Bounds on the spin states of two spin-1 ions joined by two ligands at 95°

The cluster has eight orbitals and 12 electrons, with model parameters in eV:
- ions A and B: orbitals d₁ and d₂ at ε = −5.4; U = 5, J = 0.8
- ligands L and M: orbitals x and y at ε = −6; U = 4, J = 1.2
Each atom has Σ εᵢnᵢ + U Σ nᵢ↑nᵢ↓, plus Kanamori's (U − 5J/2)nᵢnⱼ − 2J Sᵢ·Sⱼ + J(c†ᵢ↑c†ᵢ↓cⱼ↓cⱼ↑ + h.c.) for each pair of its orbitals. The hopping −t Σσ (c†ᵢσ cⱼσ + h.c.) has t = 1.11 for A(d₁)–L(x) and A(d₁)–M(x); t = −1.11 for B(d₁)–L(x) and B(d₁)–M(x); t = 1.01 for A(d₁)–L(y), B(d₁)–L(y), A(d₁)–M(y) and B(d₁)–M(y); t = 0.1 for A(d₁)–B(d₁).

E(S) is this finite model's lowest energy with total spin S, measured from −40.4 eV, the rounded minimum without hopping. Which spin is lowest, and how much of the Hilbert space does a proof need?

Bounds are rounded outwards (lower ones down, upper ones up, after a tiny safety margin that can shift even round values). Differences and percentages come from the printed numbers.

Write n(s) for an atom with n electrons and spin s. The atomic multiplets used below are
- A and B: 1(1/2) at −5.4; 2(1) at −8.2; 2(0) at −6.6; 3(1/2) at −5.2
- L and M: 2(1) at −11.6; 2(0) at −9.2 and −6.8; 3(1/2) at −12; 4(0) at −12

Sort the states of spin S into classes by the multiplet on each atom, merging classes that differ by a symmetry of the bond pattern. If a state's parts have lengths xₖ, then ⟨H⟩ ≥ Σ fₖxₖ² − 2Σ τₖₗxₖxₗ, where fₖ is class k's atomic energy and τₖₗ, for l < k, is the norm of the hopping between two classes. So this comparison matrix's lowest eigenvalue bounds E(S) from below. H also conserves the parity of the electron count in each of {A(d₁), L(x), L(y), M(x), M(y), B(d₁)}, A(d₂) and B(d₂), so each parity sector can have its own matrix, and E(S) is at least the least of their bounds. Numerically a lowest state lies in (even, odd, odd) for S = 0, 1 and 2. There the matrix has nine classes for S = 0, nine classes for S = 1 and four classes for S = 2. Hopping within a class lowers f by the amount shown.

class | A L M B | f | τ to earlier rows, S = 0 | τ to earlier rows, S = 1 | τ to earlier rows, S = 2 | x² at the bound, S = 2 | true weight
1 | 2(1) 4(0) 4(0) 2(1) | 0 | – | – | – | 0.613 | 0.626
2 | 2(1) 4(0) 4(0) 2(0) | 1.6 | no such state | – | no such state | – | –
3 | 3(1/2) 4(0) 3(1/2) 2(1) | 3 | 3.00 to 1, 0.0500 within | 3.00 to 1, 2.12 to 2, 0.100 within | 3.00 to 1, 0.100 within | 0.341 | 0.332
4 | 2(0) 4(0) 4(0) 2(0) | 3.2 | – | no such state | no such state | – | –
5 | 3(1/2) 4(0) 3(1/2) 2(0) | 4.6 | 0.0866 to 3, 3.00 to 4, 0.0500 within | 2.12 to 2, 0.0866 to 3, 0.0500 within | no such state | – | –
6 | 3(1/2) 4(0) 4(0) 1(1/2) | 5.8 | 0.173 to 1, 2.60 to 3, 0.100 to 4, 1.50 to 5 | 0.141 to 1, 0.141 to 2, 2.60 to 3, 1.50 to 5 | no such state | – | –
7 | 3(1/2) 3(1/2) 3(1/2) 3(1/2) | 6 | 2.14 to 3, 2.14 to 5 | 2.18 to 3, 1.84 to 5 | 2.22 to 3 | 0.025 | 0.022
8 | 3(1/2) 4(0) 2(1) 3(1/2) | 6.4 | 1.06 to 3, 1.84 to 5 | 1.84 to 3, 1.50 to 5 | 2.12 to 3 | 0.021 | 0.020
9 | 3(1/2) 4(0) 2(0) 3(1/2) | 8.8 | 1.84 to 3, 1.06 to 5 | 1.84 to 3, 1.06 to 5 | no such state | – | –
10 | 3(1/2) 4(0) 2(0) 3(1/2) | 11.2 | 1.84 to 3, 1.06 to 5 | 1.84 to 3, 1.06 to 5 | no such state | – | –

With their entries unrounded, the matrices' lowest eigenvalues are at least −2.8489, −3.5750 and −2.2405. Next, keep all states below a cut in f. Alone they give an upper bound. Keeping their coupling to the rest, whose own block is replaced by floors from its comparison matrix, gives a lower bound. For S = 2 the cuts keep 1, 1, 17, 53 and 69 of 70 states. The last row is a verified diagonalization, and the others took 1.2 s in all.

method | E(0) | E(1) | E(2)
classes by charge alone | ≥ −4.8211 | ≥ −4.1427 | ≥ −2.5542
classes by multiplet | ≥ −4.0699 | ≥ −4.9075 | ≥ −2.5542
classes by multiplet and parity | ≥ −2.8489 | ≥ −3.5899 | ≥ −2.2405
cut at 1 eV | [−2.849, 0.001] | [−3.590, 0.001] | [−2.241, 0.001]
cut at 3 eV | [−2.849, 0.001] | [−3.590, 0.001] | [−2.241, 0.001]
cut at 6 eV | [−2.184, −1.872] | [−2.799, −1.866] | [−2.186, −1.853]
cut at 10 eV | [−2.1840, −2.1808] | [−2.1845, −2.1824] | [−2.1857, −2.1856]
cut at 16 eV | [−2.1840, −2.1839] | [−2.1845, −2.1844] | [−2.1857, −2.1856]
all states | [−2.18392, −2.18391] | [−2.18449, −2.18448] | [−2.18562, −2.18561]

For S = 2 the multiplet bound in the sector shown misses the last row's upper end by 0.05489 eV, or 2.5% of |E(2)|, which measures the gain from hopping. Making the true state's couplings between classes all negative changes nothing, so the slack comes from its parts not attaining the norms and floors. Finer classes needn't help: for S = 1, splitting the charge classes by multiplet lowers the bound. The ground state is a quintet, and the triplet is 1.12 to 1.14 meV higher. Given its upper bound, the rows down to the cut at 10 eV already exclude the other spins shown. Comparing the bounds by multiplet and parity with each other would wrongly favour S = 1. Successive intervals from S = 0 are in the ratio 1 : 1.98, where a Heisenberg coupling gives 1 : 2 and pure double exchange gives equal ones.

With every hopping scaled, the bound by multiplet and parity and a numerical eigenvector give these brackets.

factor | E(0) | E(1) | E(2) | width/|E(2)|
0.25 | [−0.1902, −0.1821] | [−0.204, −0.182] | [−0.1837, −0.1818] | 1.0%
0.5 | [−0.759, −0.672] | [−0.917, −0.672] | [−0.685, −0.672] | 1.9%
1.5 | [−6.563, −5.157] | [−7.779, −4.633] | [−4.124, −4.016] | 2.7%
2 | [−10.964, −9.010] | [−12.164, −7.560] | [−6.136, −5.973] | 2.7%